A moment bootstrap for the pair-hopping model on the rectangular lattice at n = 7/8

Spin-½ electrons move on an infinite two-dimensional lattice. The bond vectors, in the lattice basis, are of two types:
  α (chains): (1,0), with t = 1, W = 1
  β (between chains): (0,1), with t = 0.8, W = 0.64
Each site has four bonds.

  H = Σ_bonds [−t T_ij − W P_ij] + Σ_sites U d_i,

with T_ij = Σ_σ (c†_iσ c_jσ + h.c.), n_i = n_i↑ + n_i↓, d_i = n_i↑ n_i↓ and P_ij = c†_i↑ c†_i↓ c_j↓ c_j↑ + h.c. Here U = 4. There are n = 7/8 electrons per site, and e is the ground-state energy per site. Which families of operators raise the lower bound on e most?

Bounds on e are rounded outwards (lower ones down, upper ones up). Gaps and percentages come from the rounded bounds.

For any operators O_a, the matrix ⟨O_a† O_b⟩ is positive semidefinite. The expectation values (moments) of a ground state averaged over the symmetries of H obey this. So the least energy of all symmetric moments that do, and that have the given density, is a lower bound, which a sum of squares certifies. Sites are named by position, so 10 is the site at (1,0). The equation of motion
  [c↑(11), H] = −[c↑(01) + c↑(21)] − 0.8 [c↑(10) + c↑(12)] + 4 n↓(11) c↑(11) − c†↓(11) [c↓(01) c↑(01) + c↓(21) c↑(21)] − 0.64 c†↓(11) [c↓(10) c↑(10) + c↓(12) c↑(12)]
suggests which O to try.

Positive density matrices on single bonds, kept throughout, give e ≥ −3.0184. At that optimum the amplitudes g = ⟨c†_i↑ c_j↑⟩ around a site have Σg² = 4 × 0.437² ≈ 0.764, above Pauli's limit ⟨n↑⟩(1 − ⟨n↑⟩) = 0.438 × 0.562 ≈ 0.246. Operators are taken from windows: those of radius 0 to 3, counted in bonds, around the sites 00 10 hold 2, 8, 18 and 32 sites. Taking as O every c_i and c†_i in the largest window gives −1.5116. That optimum has Σg² = 2 × 0.242² + 2 × 0.175² ≈ 0.178. The site is empty, spin up, spin down or doubly occupied with probabilities 0.148, 0.4145, 0.4145 and 0.023, for which Cauchy–Schwarz allows 0.4145(√0.148 + √0.023)² ≈ 0.119, so no state has these moments. Adding b_iσ = (2n_i,−σ − 1)c_iσ gives −1.4046. With windows of radius 0, 1, 2 and 3 this bound is −3.0184, −1.6081, −1.4534 and −1.4046.

Upper bounds come from trial states. Uncorrelated sites, filled at random so as to minimize just the on-site terms, have energy 0. A Hartree–Fock state in a doubled cell (local spins up to 0.19, hardly any net spin) gives e ≤ −0.8752. Separate strips holding 7/8 of the bonds, in matrix-product states of bond dimension 120, give e ≤ −0.8610. A gap is the distance from a lower bound to −0.8752, relative to the energy 0.8752 gained over the uncorrelated sites.

Each round now tries every remaining family and keeps the best. One-site operators fill the window of radius 2, and the others that of radius 1, which has 9 bonds. Here a pair i, j is a bond; l is two bonds from i; ñ_i = n_i − 1; S is the spin. Adjoints and all spin components are included. The 4-site ρ is the density matrix of the sites 00 01 10 11. A ground state also has ⟨[H, O]⟩ = 0, which is tried for number-conserving O of low degree whose equation needs no new moments. Trials above a size limit were skipped. Each entry is the rise of the rounded lower bound, in percent of the distance 0.5294 from −1.4046 to the upper bound, and 0 stands for anything under 0.05.
family | new moments at first | round 1 | round 2 | round 3 | round 4 | round 5 | round 6
{n_i, n_i², S_i, c†_i c_j} | 158 | 0.1 | 0.4 | 0.3 | 0.2 | 0 | 0
{c_i c_i, c_i c_j} | 56 | 8.7 | 6.2 | 1.3 | 1.3 | 0.6 | 0.8
ñ_i c_j | 142 | 18.1 | 7.0 | 1.5 | 2.1 | kept | kept
S_i c_j | 164 | 0.9 | 4.0 | 4.0 | kept | kept | kept
c†_i c_j c_j | 142 | 35.9 | kept | kept | kept | kept | kept
S_i S_j | 27 | 0 | 0 | 0 | 0 | 0 | 0
S_i b_j | 164 | 1.8 | 0.7 | 0.9 | 1.0 | 0.5 | not tried
ñ_i b_j | 142 | 1.1 | 5.8 | 1.3 | 0.9 | 0.1 | 0.1
c†_i c_l | 74 | 0 | 0 | 0 | 0 | 0 | 0
S_i c_l | 273 | 0.1 | 3.4 | 3.5 | 2.0 | 1.8 | kept
4-site ρ | 275 | 25.5 | 7.1 | kept | kept | kept | kept
⟨[H, O]⟩ = 0 | 0 | no equations | no equations | no equations | 0 | 0 | 0.1
Once c†_i c_j c_j is in, the gain from ñ_i b_j grows from 1.1% to 5.8%. Once c†_i c_j c_j is in, the gain from S_i c_l grows from 0.1% to 3.4%. Most of what 4-site ρ offered in round 1 is also supplied by c†_i c_j c_j.

In the ladder each row adds to those above it. The last columns are some uncertified means at one optimum. Sums and limits use their unrounded values.
added | moments | largest matrix | seconds for this solve alone | lower bound | gap | d_i | T_ij on α | P_ij on α | T_ij on β | P_ij on β | Σg² | its Cauchy–Schwarz limit
bonds only | 18 | 4 | <0.1 | −3.0184 | 245% | 0.178 | 1.748 | 0.356 | 1.748 | 0.356 | 0.764 | 0.245
c_i | 50 | 32 | <0.1 | −1.5116 | 73% | 0.023 | 0.969 | 0.046 | 0.698 | 0.046 | 0.178 | 0.119
b_i | 114 | 64 | 0.2 | −1.4046 | 60% | 0.155 | 0.993 | 0.310 | 0.654 | 0.310 | 0.177 | 0.241
c†_i c_j c_j | 256 | 82 | 0.4 | −1.2147 | 39% | 0.110 | 0.912 | 0.164 | 0.614 | 0.135 | 0.151 | 0.218
4-site ρ | 516 | 82 | 1 | −1.1773 | 35% | 0.091 | 0.920 | 0.109 | 0.593 | 0.061 | 0.150 | 0.204
S_i c_j | 692 | 100 | 2 | −1.1559 | 32% | 0.106 | 0.931 | 0.122 | 0.599 | 0.073 | 0.153 | 0.215
ñ_i c_j | 879 | 118 | 3 | −1.1447 | 31% | 0.103 | 0.932 | 0.105 | 0.595 | 0.064 | 0.153 | 0.213
S_i c_l | 1286 | 142 | 5 | −1.1353 | 30% | 0.105 | 0.936 | 0.107 | 0.589 | 0.066 | 0.153 | 0.215
{c_i c_i, c_i c_j} | 1325 | 142 | 5 | −1.1310 | 29% | 0.103 | 0.932 | 0.101 | 0.591 | 0.058 | 0.152 | 0.213
all the others at once | 2220 | 178 | 13 | −1.1260 | 29% | 0.107 | 0.937 | 0.103 | 0.594 | 0.060 | 0.154 | 0.216
A spin with four neighbours has Σ_j S_i·S_j ≥ −1.5. In the row 'c_i', a site holds a spin with probability 0.829, which allows −1.244, yet the sum is −1.868. The later rows respect this to 0.01.

From the bound −1.1310 after round 6, leaving out c_i costs 0.2142; b_i costs 0.0632; c†_i c_j c_j costs 0.0565; S_i c_j costs 0.0187; S_i c_l costs 0.0103; ñ_i c_j costs 0.0074; {c_i c_i, c_i c_j} costs 0.0043; 4-site ρ costs 0.0018.

The gap 0.2508 of the best bound splits among the terms of H by the difference of their uncertified means:
term | coefficient per site | mean in the bound | in the best trial state | part of the gap
d_i | 4 | 0.1071 | 0.1541 | 0.188
T_ij on α bonds | −1 | 0.9375 | 0.9461 | −0.009
P_ij on α bonds | −1 | 0.1035 | 0.1119 | −0.008
T_ij on β bonds | −0.8 | 0.5943 | 0.5156 | 0.063
P_ij on β bonds | −0.64 | 0.0595 | 0.0332 | 0.017

Result: −1.1260 ≤ e ≤ −0.8752, a gap of 29%.